Temple and Lehmann bounds for the Morse potential in the s wave

In the continuum in three dimensions, H = −∇² + V(r) (ħ = 1, mass ½), with V(r) = 20(12e^(−2r) − 2e^(−r)). Bound the lowest level E with ℓ = 0, using N-term polynomials in r times r e^(−0.25r) or in r² times r e^(−0.035r²) as reduced radial functions. Errors are relative to the binding energy.

Bounds are rounded outwards (lower ones down, upper ones up). Errors and the gap come from the printed numbers.

Temple's bound, E ≥ ⟨H⟩ − σ²/(ρ − ⟨H⟩) with σ² = ⟨H²⟩ − ⟨H⟩², follows from (H − E)(H − ρ) ≥ 0. It needs a ρ above ⟨H⟩ and no higher than the rest of this sector's spectrum. Bargmann's limit on the number of levels, ∫ r max(−V, 0) dr ≈ 10.97, doesn't exclude a second one, but a validated node count does, so ρ = 0. For reference, node counting gives −0.6257 < E < −0.6256. The tables give the N-term Ritz upper bound, that state's variance and Temple bound, and Lehmann's lower bound. Brackets give errors from the middle of the node count's interval.

For u = r e^(−0.25r), Hu/u = 0.5/r − 0.0625 − 40e^(−r) + 240e^(−2r). ⟨1/r⟩ = 1/4 = 0.25, ⟨e^(−r)⟩ = 1/27 ≈ 0.037037037 and ⟨e^(−2r)⟩ = 1/125 = 0.008, so ⟨H⟩ ≈ 0.501019. The square is 0.25/r² − 0.0625/r + 0.00390625 − 40e^(−r)/r + 5e^(−r) + 240e^(−2r)/r + 1570e^(−2r) − 19200e^(−3r) + 57600e^(−4r), so ⟨H²⟩ ≈ 0.031 − 0.016 + 0.004 − 1.111 + 0.185 + 2.400 + 12.560 − 55.977 + 79.012 ≈ 37.09 and σ² ≈ 36.84. As ⟨H⟩ isn't below ρ, there is no lower bound yet.
With u normalized and ru added, the matrices of 1, H and H² are S ≈ [[1, 6], [6, 48]], H ≈ [[0.501019, −0.533963], [−0.533963, −3.21483]] and G ≈ [[37.0893, 18.1782], [18.1782, 14.2062]]. From the unrounded entries, Ritz's equation is λ² − 2.27013λ − 0.157984 ≈ 0. Lehmann's bound, the best Temple bound in the span, is the root below ρ of det(G − ρH − λ(H − ρS)), here λ² − 48.9002λ − 103.624 ≈ 0.
N | Ritz | its σ² | its Temple bound | Lehmann
1 | 0.51 (182%) | 36.8 | none | none
2 | −0.0675 (89%) | 0.474 | −7.09 (1030%) | −2.04 (226%)
3 | −0.17107 (73%) | 0.5676 | −3.49 (458%) | −1.76 (181%)
4 | −0.2797 (55%) | 1.386 | −5.24 (738%) | −1.589 (154%)
6 | −0.384 (39%) | 5.97 | −16.0 (2460%) | −0.976 (56%)
8 | −0.391 (38%) | 5.32 | −14.0 (2140%) | −0.878 (40%)
At N = 8 (90 ms), the Ritz state's innermost 1% of probability carries 95% of σ², and its outermost 1% carries under 1%.

For u = r e^(−0.035r²), Hu/u = 0.21 − 0.0049r² − 40e^(−r) + 240e^(−2r). ⟨r²⟩ = 150/7 ≈ 21.42857, ⟨e^(−r)⟩ ≈ 0.04733515 and ⟨e^(−2r)⟩ ≈ 0.008693892, so ⟨H⟩ ≈ 0.298128. The square is 0.0441 − 0.002058r² + 0.00002401r⁴ − 16.8e^(−r) + 0.392r²e^(−r) + 1700.8e^(−2r) − 2.352r²e^(−2r) − 19200e^(−3r) + 57600e^(−4r), so ⟨H²⟩ ≈ 0.04 − 0.04 + 0.02 − 0.80 + 0.11 + 14.79 − 0.05 − 54.46 + 71.52 ≈ 31.13 and σ² ≈ 31.04. As ⟨H⟩ isn't below ρ, there is no lower bound yet.
Adding r²u gives S ≈ [[1, 21.4286], [21.4286, 765.306]], H ≈ [[0.298128, −5.65118], [−5.65118, −54.081]] and G ≈ [[31.1332, 13.4939], [13.4939, 81.887]]. From the unrounded entries, Ritz's equation is λ² − 1.35982λ − 0.156992 ≈ 0. Lehmann's is λ² − 31.3530λ − 49.2586 ≈ 0.
N | Ritz | its σ² | its Temple bound | Lehmann
1 | 0.299 (148%) | 31.0 | none | none
2 | −0.107 (83%) | 2.044 | −19.3 (2980%) | −1.500 (140%)
3 | −0.17734 (72%) | 1.843 | −10.57 (1590%) | −1.373 (119%)
4 | −0.268 (57%) | 1.29 | −5.09 (714%) | −1.004 (60%)
6 | −0.416 (34%) | 0.629 | −1.93 (208%) | −0.929 (48%)
8 | −0.514 (18%) | 0.4294 | −1.350 (116%) | −0.915 (46%)
At N = 8 (1.8 s), the Ritz state's innermost 1% of probability carries 46% of σ², and its outermost 1% carries 5%.

With ρ = 0, the tables give at best −0.878 ≤ E ≤ −0.514, a gap of 58%.